The Hartree–Fock weight in xanthine, from energy moments

Xanthine, C₅H₄N₄O₂, has the SMILES O=c1[nH]c(=O)c2[nH]cnc2[nH]1, whose order numbers its heavy atoms. It is held planar, with these (y, z) in Å: O1 (1.08, −3.17), C2 (0.62, −2.05), N3 (−0.76, −1.80), C4 (−1.46, −0.57), O5 (−2.68, −0.51), C6 (−0.53, 0.52), N7 (−0.71, 1.89), C8 (0.53, 2.45), N9 (1.51, 1.55), C10 (0.84, 0.36), N11 (1.40, −0.90). Hydrogens lie on the outer bisectors, with N–H = 1.01 Å and C–H = 1.09 Å. Ĥ is the Coulomb Hamiltonian of 8 of its 14 valence π electrons (70 electrons in all are frozen) in 8 orbitals: π₄² π₅² π₆² π₇² of Hartree–Fock (RHF) in 6-31G, and the 4 virtual π combinations closest to the STO-3G space. Its rounded integrals define a finite-basis problem, not the continuum one. Energies are in mEh, with totals counted from E(RHF) = −558.976 Eh. The Fock levels are π₄ −508 (24% on N11), π₅ −436 (49% on N3), π₆ −426 (40% on N9), π₇ −343 (33% on C6), π₈ 142 (24% on C4), π₉ 224 (49% on C2), π₁₀ 246 (33% on C8) and π₁₁ 373 (22% each on C4 and C6). Percentages are uncertified weights of orbitals on atoms and, below, of vectors in excitations i → a of the RHF determinant (only the largest are listed).

ψ is the lowest of 1764 ¹A′ states (in Cs), with energy E₀. Bound w = |⟨Φ|ψ⟩|², for the RHF determinant Φ, from its Lanczos coefficients a_k (diagonal) and b_k, which encode its energy moments, and a sharp floor under the second level. Bounds are rounded outwards. Widths are taken from the printed bounds; other table entries, intermediate steps and diagnostics use unrounded values.

As exceptions, (V/D)², the share of the variance and the share of the slack come from the printed numbers.

The second ¹A′ level (78% π₇ → π₈), rounded down, is β = 238. A verified Cholesky factorization of Ĥ − β plus a rank-one term proves that only ψ lies below it (this step needs the whole matrix, and is not timed below). So w is Φ's whole weight below 238. These are the heaviest excitations in ψ, each with the norm V and mean energy D of its part of ĤΦ, and the first-order weight (V/D)² (all uncertified):
excitation | coupling V | energy D | (V/D)² | weight in ψ
π₇² → π₈² | 52 | 606 | 0.0074 | 0.0067
π₆² → π₁₀² | 70 | 907 | 0.0060 | 0.0057
π₇² → π₈ π₁₁ | 33 | 856 | 0.0015 | 0.0026
π₆ π₇ → π₈ π₁₀ | 33 | 753 | 0.0019 | 0.0017
π₇² → π₁₁² | 46 | 1005 | 0.0021 | 0.0015

Their V² make up 26% of the variance, b₁² = 215.78². With a₁ = 0, Cantelli's inequality gives w ≥ 238²/(238² + 215.78²) ≈ 0.548. Next, a₂ = 954.24, so the Ritz values are 477.12 ∓ √(477.12² + 215.78²) = −46.53 and 1000.77. As E₀ is below the first, averaging (Ĥ − 1000.77)² in Φ gives w ≤ (215.78² + 1000.77²)/1047.30² ≈ 0.956 (Gauss). For the other side, the pivots of the Lanczos matrix minus β start from d₁ = −238, with d₂ = 954.24 − 238 + 215.78²/238 = 911.9. Closing the chain with a* = β + b₂²/d₂ = 238 + 353.36²/911.9 = 374.9 makes β an eigenvalue, with the levels −63.5, 238 and 1154.7 (Gauss–Radau) and the lowest eigenvector (1, −0.2944, 0.2373). No spectrum with these moments has less weight below β (Chebyshev–Markov–Stieltjes), so w ≥ 1/(1 + 0.2944² + 0.2373²) ≈ 0.874.

Repeating this for 8 steps (11 ms to find a_k and b_k), the lowest levels also enclose E₀ (Lehmann, Ritz). The last column uses the uncertified w = 0.94028:
k | a_k | b_k | d_k | a* | E₀ ≥ | E₀ ≤ | w ≥ | w ≤ | width/(1 − w)
1 | 0 | 216 | −238 | 42 | −195.7 | 0 | 0.548 | 1 | 7.6
2 | 954 | 353 | 912 | 375 | −63.6 | −46.5 | 0.874 | 0.956 | 1.4
3 | 1474 | 615 | 1099 | 582 | −53.3 | −50.4 | 0.927 | 0.946 | 0.32
4 | 1608 | 792 | 1026 | 849 | −51.97 | −51.21 | 0.9366 | 0.9425 | 0.099
5 | 1918 | 844 | 1069 | 905 | −51.65 | −51.43 | 0.9391 | 0.9412 | 0.035
6 | 2026 | 952 | 1121 | 1047 | −51.568 | −51.498 | 0.93992 | 0.94068 | 0.013
7 | 2008 | 934 | 961 | 1145 | −51.547 | −51.523 | 0.94015 | 0.94045 | 0.0050
8 | 2101 | 949 | 956 | 1180 | −51.5401 | −51.5321 | 0.94023 | 0.94035 | 0.0020

At k = 3, 70% of the slack is in the lower bound, whose spectrum puts 0.028 at 238. The true second level has 0.00057, and the heaviest excited levels have 0.0034 at 597 (7.5% π₄ π₇ → π₈²), 0.0025 at 638 (15% π₆ π₇ → π₈ π₁₀) and 0.0018 at 879 (4.4% π₄ π₆ → π₁₀ π₁₁), uncertified. Lowering β to 93 or 6 would leave w ≥ 0.890 or 0.707. Knowing E₀ = −51.54 would give Eckart's w ≥ 238/289.54 ≈ 0.82, and Gordon's w ≤ 1/(1 + (51.54/215.78)²) ≈ 0.947, and then [0.930, 0.942] at k = 2, [0.9385, 0.9408] at k = 3 and [0.93983, 0.94044] at k = 4.